Casimir inequalities for a spin-½ Heisenberg strip with four sites and three triangles per cell

Each cell n ∈ ℤ has spins aₙ, bₙ, cₙ and dₙ of length ½ (ħ = 1), and

H = Σₙ [2 (aₙ·bₙ + aₙ·cₙ + bₙ·cₙ) + aₙ·dₙ + bₙ·dₙ + dₙ·aₙ₊₁ + dₙ·bₙ₊₁].

Bound the ground-state energy per cell, e, in exact rationals by adding angular momenta.

Bounds and percentage ranges are rounded outwards (lower ends down, upper ends up), but a fraction's decimal after ≈ is rounded to the nearest. The gap and percentages come from the printed bounds.

Averaged over n, let x = ⟨aₙ·bₙ⟩, y = ⟨aₙ·cₙ + bₙ·cₙ⟩/2 and z = ⟨aₙ·dₙ + bₙ·dₙ + dₙ·aₙ₊₁ + dₙ·bₙ₊₁⟩/4, so that e = 2x + 4y + 4z. A block here is two groups of spins, with one coupling inside each and one between them. The pairs in a group of total length A add up to [A(A + 1) − Σs(s + 1)]/2, and groups of lengths A ≥ B have a scalar product in [−B(A + 1), AB]. A block's lowest level, averaged over its images under the lattice's symmetries, is a linear inequality on the means, and a linear program combines these.

Single bonds give x ≥ −3/4, y ≥ −3/4 and z ≥ −3/4, so e ≥ −3/2 − 3 − 3 = −15/2 = −7.5.

Blocks of three spins:
- (d₁ + a₂ + b₂)² ≥ 3/4 (spin ½ or more) puts its three pairs' sum at or above (3/4 − 3×3/4)/2, so x + 2z ≥ −3/4 (the last optimum had −9/4).
- c₁·(a₁ + b₁) ≥ −½×(1 + 1), so y ≥ −1/2 (was −3/4).
Then e = 2(x + 2z) + 4y ≥ −3/2 − 2 = −7/2 = −3.5. An optimal point is x = 1/4, y = −1/2, z = −1/2.

Blocks of up to four spins:
- (a₁ + b₁ + c₁)² ≥ 3/4 (spin ½ or more) puts its three pairs' sum at or above (3/4 − 3×3/4)/2, so x + 2y ≥ −3/4.
- a₂·(d₁ + c₂ + d₂) ≥ −½×(3/2 + 1), so y + 2z ≥ −5/4 (was −3/2).
Then e = (4/3)(x + 2y) + (2/3)(x + 2z) + (4/3)(y + 2z) ≥ −1 − 1/2 − 5/3 = −19/6 ≈ −3.1667. An optimal point is x = 1/12, y = −5/12, z = −5/12.

Blocks of five spins:
- d₁·(a₁ + b₁ + a₂ + b₂) ≥ −½×(2 + 1), so z ≥ −3/8 (was −5/12).
Then e = 2(x + 2y) + 4z ≥ −3/2 − 3/2 = −3. An optimal point is x = 1/4, y = −1/2, z = −3/8. Such blocks of six gain nothing in x, y and z alone.

All two-group blocks of up to six among seven consecutive spins (ordered a₁, b₁, c₁, d₁, a₂, …), with 12 unknowns, stay at −3.

From above, take products of blocks in which two groups at full length are coupled to their least total spin. The projection theorem gives the moments, and a bond between blocks has their product. Periods of 1 and 2 cells were searched.
- Single spins, repeated every cell: point a₁, b₁ up and c₁, d₁ down. Then x = 1/4, y = −1/4 and z = −1/4, so e ≤ −3/2 = −1.5.
- Pairs, repeated every cell: couple b₁ with c₁ to a singlet, so that ⟨b₁·c₁⟩ = −3/4; likewise d₁ with a₂. Then x = 0, y = (−3/4 + 0)/2 = −3/8 and z = (−3/4 + 3×0)/4 = −3/16, so e ≤ −9/4 = −2.25.
- Up to four spins, repeated every cell: couple a₁ + b₁ (spin 1) with c₁ + d₁ (spin 1) to a singlet, so that, for example, ⟨a₁·c₁⟩ = −1/2. Then x = 1/4, y = −1/2 and z = (2×0 − 2×1/2)/4 = −1/4, so e ≤ −5/2 = −2.5.

Numerically, weighted clusters of 13 spins certify e ≥ −2.775 (0.4 s for the best cluster tried), and a matrix-product state of bond dimension 32 certifies e ≤ −2.739 (1 s). The gap between the rational bounds −3 and −5/2 is 0.500, about 18% of |e| ≈ 2.739. By the numerical bounds, the rational lower bound's own error is 45 to 53% of that gap.

The matrix-product state has x = 0.250, y = −0.489 and z = −0.321 (uncertified). Its excess over −3 is the sum of each inequality's slack times its multiplier:

inequality | slack | multiplier | product
x + 2y ≥ −3/4 | 0.022 | 2 | 0.044
z ≥ −3/8 | 0.054 | 4 | 0.216

These products, from the rounded means, add up to 0.260.